Delsarte–Yudin and Cohn–Woo three-point bounds for 34 particles on the sphere S³ with the Riesz repulsion 1/r⁴

N = 34 classical particles lie on the unit sphere in ℝ⁴, and r is the chord between two. The energy E sums 1/r⁴ over all 561 pairs, and E₀ is its minimum.

Bounds are rounded outwards (lower ones down, upper ones up). The percentages that pairs and triples leave or close come from the printed bounds, and shares of the slack are rounded so that they add up.

With t = x·y = 1 − r²/2, a pair has f(t) = 1/(2 − 2t)². The zonal polynomials of S³ are P₁ = t, P₂ = (4t² − 1)/3, P₃ = 2t³ − t, P₄ = (16t⁴ − 12t² + 1)/5, P₅ = (16t⁵ − 16t³ + 3t)/3, P₆ = (64t⁶ − 80t⁴ + 24t² − 1)/7, P₇ = 16t⁷ − 24t⁵ + 10t³ − t, … By the addition theorem, each structure factor S_k = 1 + (1/17) Σ_pairs P_k(t) is a sum of squares. For h = Σ c_k P_k,
E = 578 c₀ − 17 h(1) + Σ_pairs (f − h) + 17 Σ_(k≥1) c_k S_k,
so E₀ ≥ 578 c₀ − 17 h(1) if h ≤ f and c₁, c₂, … ≥ 0.

Where should h touch f? The uniform moments are ⟨t^j⟩ = 0, 1/4, 0, 1/8, 0, 5/64, 0, … If S₁ to S_m vanished, a particle's 33 partners would have Σ t^j = 34⟨t^j⟩ − 1 = −1, 15/2, −1, 13/4, −1, 53/32, −1, … up to j = m. Rule m, the Gauss or Radau quadrature for these sums, puts w partners at each root t of a polynomial. As f's derivatives are nonnegative, its Hermite interpolant there is an h ≤ f. Each has c_k ≥ 0, and proves E₀ ≥ 17 Σ w f. The last column is the rule's own 1 + Σ w P_(m+1)(t), which no real configuration can make negative. All entries are calculated from the unrounded t and w.
m | polynomial | t (w) | f(t) | lower bound | S_(m+1)
1 | 33t + 1 | −1/33 (33) | 0.2355 | 132 | −10
2 | (t + 1)(64t − 13) | −1 (6.4), 0.203 (26.6) | 0.06250, 0.3937 | 184 | −10
3 | 58t² + 6t − 13 | −0.528 (15.76), 0.425 (17.24) | 0.1071, 0.7549 | 249.9 | −4.7
4 | (t + 1)(78t² − 14t − 13) | −1 (2.15), −0.328 (17.36), 0.508 (13.49) | 0.06250, 0.1417, 1.032 | 280.7 | −4.1
5 | 20t³ + 6t² − 8t − 1 | −0.746 (6.97), −0.119 (15.37), 0.565 (10.66) | 0.08198, 0.1998, 1.320 | 301.26 | −0.97
6 | (t + 1)(112t³ + 18t² − 42t − 3) | −1 (0.62), −0.664 (7.84), −0.070 (14.37), 0.574 (10.17) | 0.06250, 0.09024, 0.2183, 1.377 | 304.11 | 2.3
At m = 7, 32t⁴ + 80t³ + 6t² − 30t − 3 has a root outside (−1, 1). Rule 6 has S₈ = 5.0, S₉ = −1.6, S₁₀ = −0.21, S₁₁ = 0.95, S₁₂ = 1.4. Imposing S_k ≥ 0 up to k = 22 gives 305.04.

For an explicit h of degree 6, round the nodes to −1, −0.65, −0.65, −0.05, −0.05, 0.55, 0.55 (doubled where h is tangent). Calculated unrounded and shown to 5 decimals, f's divided differences are
order 0: 0.0625, 0.09183, 0.09183, 0.22676, 0.22676, 1.23457, 1.23457
order 1: 0.08379, 0.11131, 0.22488, 0.43192, 1.67968, 5.48697
order 2: 0.07861, 0.1893, 0.34506, 2.07961, 6.34547
order 3: 0.11651, 0.25961, 1.44546, 7.10977
order 4: 0.15063, 0.98821, 4.72026
order 5: 0.54038, 3.11004
order 6: 1.65785
h = 0.0625 + 0.08379(t + 1) + 0.07861(t + 1)(t + 0.65) + 0.11651(t + 1)(t + 0.65)² + 0.15063(t + 1)(t + 0.65)²(t + 0.05) + 0.54038(t + 1)(t + 0.65)²(t + 0.05)² + 1.65785(t + 1)(t + 0.65)²(t + 0.05)²(t − 0.55)
= 0.2494 + 0.47526t + 0.47749t² + 0.73986t³ + 2.50027t⁴ + 3.6074t⁵ + 1.65785t⁶
= 0.81083 + 1.9725 P₁ + 2.46393 P₂ + 2.17363 P₃ + 1.42893 P₄ + 0.67639 P₅ + 0.18133 P₆.
Here f − h = (t + 1)(t + 0.65)²(t + 0.05)²(t − 0.55)² f⁽⁷⁾(ξ)/5040 ≥ 0, h(1) = 9.7075 and E₀ ≥ 303.6.

Could real particles follow rule 6? Call its shells A, B, C, D. The polynomials ℓ_a = Σ ℓ_ak P_k that are 1 on shell a and 0 on the others are −0.0273 − 0.2545 P₁ − 0.2455 P₂ − 1.0182 P₃, 0.3392 − 0.1783 P₁ + 1.5074 P₂ + 2.0249 P₃, 0.3055 − 0.5876 P₁ − 2.2981 P₂ − 1.4049 P₃, 0.3825 + 1.0205 P₁ + 1.0361 P₂ + 0.3982 P₃. Sums of their products would be uniform averages, so a pair in shell c, at t, would carry 34 Σ ℓ_ak ℓ_bk P_k(t)/n_k − ℓ_a(1)δ_bc − ℓ_b(1)δ_ac triangles with the other sides a and b, where n_k = 1, 4, 9, 16 counts harmonics. The table uses the unrounded t and ℓ, and takes each triangle on one of its sides.
ab on c | Gram determinant | count
AA on A | −4 | 0.59
AB on A | −2.77 | −1.41
AC on A | −1.145 | 1.522
AD on A | −0.182 | −1.083
BB on A | −1.766 | 3.513
BC on A | −0.54 | −4.408
BD on A | −0.008 | 10.145
CC on A | −0.02 | 15.995
CD on A | −0.254 | 1.264
DD on A | −1.318 | −0.157
BB on B | −0.911 | −0.785
BC on B | 0.05 | 3.106
BD on B | 0.294 | 4.242
CC on B | 0.542 | 6.643
CD on B | 0.278 | 4.971
DD on B | −0.538 | 0.156
CC on C | 0.985 | 4.711
CD on C | 0.666 | 4.351
DD on C | 0.29 | 3.052
DD on D | 0.39 | 4.745
The count is negative for AB on A, AD on A, BC on A, DD on A and BB on B. The count is positive, although a negative determinant forbids the triangle, for AA on A, AC on A, BB on A, BD on A, CC on A, CD on A and DD on B.

For three distinct particles x, y, z let u = x·y, v = x·z, p = y·z − uv and q = (1 − u²)(1 − v²). The zonal polynomials of the azimuths about x become Q₀ = 1, Q₁ = p, Q₂ = (3p² − q)/2, Q₃ = (5p³ − 3pq)/2, Q₄ = (35p⁴ − 30p²q + 3q²)/8, Q₅ = (63p⁵ − 70p³q + 15pq²)/8, … Averaged over triples, M_k[i, j] = 32⟨u^i v^j Q_k⟩ + ⟨u^(i+j) (1 − u²)^k⟩ is positive semidefinite, by the same addition theorem, and the Gram determinant requires q ≥ p². A semidefinite program adds this up to total degree D, and interval arithmetic verifies its bound.
D | moments | nearest shells t (w) with w > 0.06, uncertified | lower bound | seconds
12 | 101 | …, −0.7 (5.8), −0.3 (5.6), −0.005 (10.7), 0.47 (0.1), 0.58 (9.8) | 305.09 | 2.2
14 | 146 | …, −0.29 (5.2), −0.03 (9.2), 0.12 (1.7), 0.57 (6.2), 0.6 (3.6) | 305.58 | 3.2
16 | 203 | …, −0.18 (7), 0.04 (7.2), 0.35 (0.4), 0.58 (9.1), 0.64 (0.5) | 306.05 | 23

The best of 1000 numerical descents has, numerically, 8 kinds of site, with t from −0.923 to 0.628. Its verified energy gives 306.05 ≤ E₀ ≤ 308.01. Pairs alone leave 0.96% of the upper bound. Triples close 1.7% of that at D = 12, 18.2% at D = 14 and 34.0% at D = 16, leaving 0.64%.

At D = 16 the gain over pairs (uncertified) falls to 94% without M₀, 23% without M₁, 54% without M₂, 47% without M₃, 93% without M₄ and 86% without M₅. It stays above 95% without q ≥ p². These tests don't cover the other constraints. S₁ to S₁₀ are 0, 0.00050, 0, 0.0015, 0.00019, 0.015, 3.1, 2.6, 0.42, 0 in the relaxed optimum (where 0 means under 10⁻⁴) and 5.6×10⁻⁸, 0.0012, 3.4×10⁻⁵, 0.0017, 0.011, 0.035, 3.5, 1.9, 0.19, 1.1 in the trial. On the trial, the certificate's slack comes from penalized triangles (55%), M₂ (9%), the S_k (8%), M₄ (7%) and smaller terms (21%). No pair's slack can exceed the gap, so interval bounds on it show that a ground state has every r ≥ 0.51.